Lowest energy at 4 flux quanta per cell in a hexagonal lattice with plane group p6mm

A spinless charge in the infinite plane has H = (−i∇ − A)² + V, with

V = 0.3 C₁ − 0.2 C₂
C₁ = cos 2x + cos 2y + cos(2x − 2y)
C₂ = cos 3x + cos 3y + cos(3x − 3y)

The coordinates are the phases bᵢ·r of the cell's reciprocal basis, so ∇² = ∂x² + ∂x∂y + ∂y², with energies in units of ħ²b₁²/2m. Reciprocal vectors G = (h, j) have integer entries, and |G|² = h² + hj + j². Lengths are in units of 1/b₁. The field B = curl A is uniform, and B times the cell's area is 2π × 4. Bound the bottom E₀ of the spectrum.

Bounds are rounded outwards (lower ones down, upper ones up) unless marked ≈, and the factors exp(−X/2) and √(1 − exp(−X)) below are rounded up. Percentages come from the printed numbers.

The cell's area is 4π²/√0.75, so B ≈ 0.5513289, and without V the Landau levels are (2n + 1)B. Term by term V ≥ −(0.3×3 + 0.2×3) = −1.5, and subdividing the cell proves V ≥ v = −1.06. Hence E₀ ≥ B + v ≥ −0.509. By the diamagnetic inequality, E₀ is also at least its value with no field, which plane waves put above −0.039. To mix the two, let K = (−i∇ − A)² ≥ B and write H = 0.8K + (0.2K + V). The bracket is at least the bottom of −0.2∇² + V, which plane waves put above −0.163. So E₀ ≥ 0.8B − 0.163 ≥ 0.278, better than either.

Let P project on the lowest Landau level. It turns a wave exp(iG·r) into exp(−X/2) times a unitary, with X = |G|²/2B. These are the waves of V and V²:

wave | G² | sum of coefficients' sizes ≤ | X | exp(−X/2) ≤
C₁ | 4 | 3 | 3.628 | 0.164
C₂ | 9 | 3 | 8.16 | 0.017
C₃ = cos x + cos y + cos(x − y) | 1 | 3 | 0.907 | 0.636
C₄ = cos(3x − 2y) + cos(3x − y) + cos(2x − 3y) + cos(2x + y) + cos(x − 3y) + cos(x + 2y) | 7 | 6 | 6.35 | 0.042
C₅ = cos(4x − 2y) + cos(2x − 4y) + cos(2x + 2y) | 12 | 3 | 10.9 | 0.005
C₆ = cos 4x + cos 4y + cos(4x − 4y) | 16 | 3 | 14.5 | 0.001
C₇ = cos(5x − 3y) + cos(5x − 2y) + cos(3x − 5y) + cos(3x + 2y) + cos(2x − 5y) + cos(2x + 3y) | 19 | 6 | 17.2 | 0.001
C₈ = cos 5x + cos 5y + cos(5x − 5y) | 25 | 3 | 22.7 | 0.001
C₉ = cos(6x − 3y) + cos(3x − 6y) + cos(3x + 3y) | 27 | 3 | 24.5 | 0.001
C₁₀ = cos 6x + cos 6y + cos(6x − 6y) | 36 | 3 | 32.6 | 0.001

So ‖PVP‖ ≤ 0.9×0.164 + 0.6×0.017 = 0.1578. Each wave leaks out of the level with amplitude √(1 − exp(−X)), so the squared coupling to higher levels is at most (0.9×0.987 + 0.6×1)² ≤ 2.216. It's also at most ‖PV²P‖, and
V² = 0.195 + 0.09 C₁ + 0.04 C₂ − 0.06 C₃ − 0.06 C₄ + 0.09 C₅ + 0.045 C₆ − 0.06 C₇ − 0.06 C₈ + 0.04 C₉ + 0.02 C₁₀
makes that at most 0.195 + 0.27×0.164 + 0.12×0.017 + 0.18×0.636 + 0.36×0.042 + 0.27×0.005 + 0.135×0.001 + 0.36×0.001 + 0.18×0.001 + 0.12×0.001 + 0.06×0.001 ≤ 0.374. The two blocks of H are at least B − 0.1578 ≥ 0.3935 and 3B + v ≥ 0.5939. The 2×2 matrix with that diagonal and squared coupling 0.374 gives E₀ ≥ −0.127, which is no improvement. From above, the level's Gaussian state damps each wave by exp(−X). Centred at (2/3, 4/3)π, where C₁ ≈ −1.50 and C₂ ≈ 3.00, it gives E₀ ≤ 0.540.

The unitaries for (1, 0) and (0, 1) commute up to exp(±2πi × 1/4), so they reduce to 4×4 clock and shift matrices, times phases exp(iθ₁) and exp(iθ₂). Now let P keep N levels. At each θ, Ritz's method gives an upper bound. Any E < (2N + 1)B + v is a lower one if no eigenvalue falls below it on subtracting [PV²P − (PVP)²]/[(2N + 1)B + v − E] (Schur). The best state's energy is stationary in θ, so a grid of half-spacing δ misses it by at most ½Σ|V(G)|(|h| + |j|)²δ² ≈ 9.00δ², an allowance that the lower bounds include.

N | (2N + 1)B + v | E₀ ≥ | E₀ ≤ | width/(B − E₀) | allowance for θ | time
1 | 0.59 | 0.080 | 0.405 | 197% | 0.0019 | 2.3 s
2 | 1.70 | 0.307 | 0.405 | 60% | 0.0019 | 1.0 s
4 | 3.90 | 0.367 | 0.404 | 22% | 0.00021 | 1.7 s
8 | 8.31 | 0.3854 | 0.3896 | 2.6% | 2.4×10⁻⁵ | 3.1 s
20 | 21.54 | 0.386692 | 0.386723 | 0.019% | 2.4×10⁻⁵ | 8.1 s

So 0.386692 ≤ E₀ ≤ 0.386723, and the lattice lowers the energy by between 0.164605 and 0.164637. The lowest level's upper bound alone finds 89% of the proved 0.164605. At other fields:

flux quanta | B | E₀ | B − E₀
0 | 0 | [−0.039, −0.038] | [0.038, 0.039]
2 | 0.2757 | [0.210, 0.219] | [0.056, 0.066]
4 | 0.5513289 | [0.386692, 0.386723] | [0.164605, 0.164637]
8 | 1.1027 | [0.878, 0.879] | [0.223, 0.225]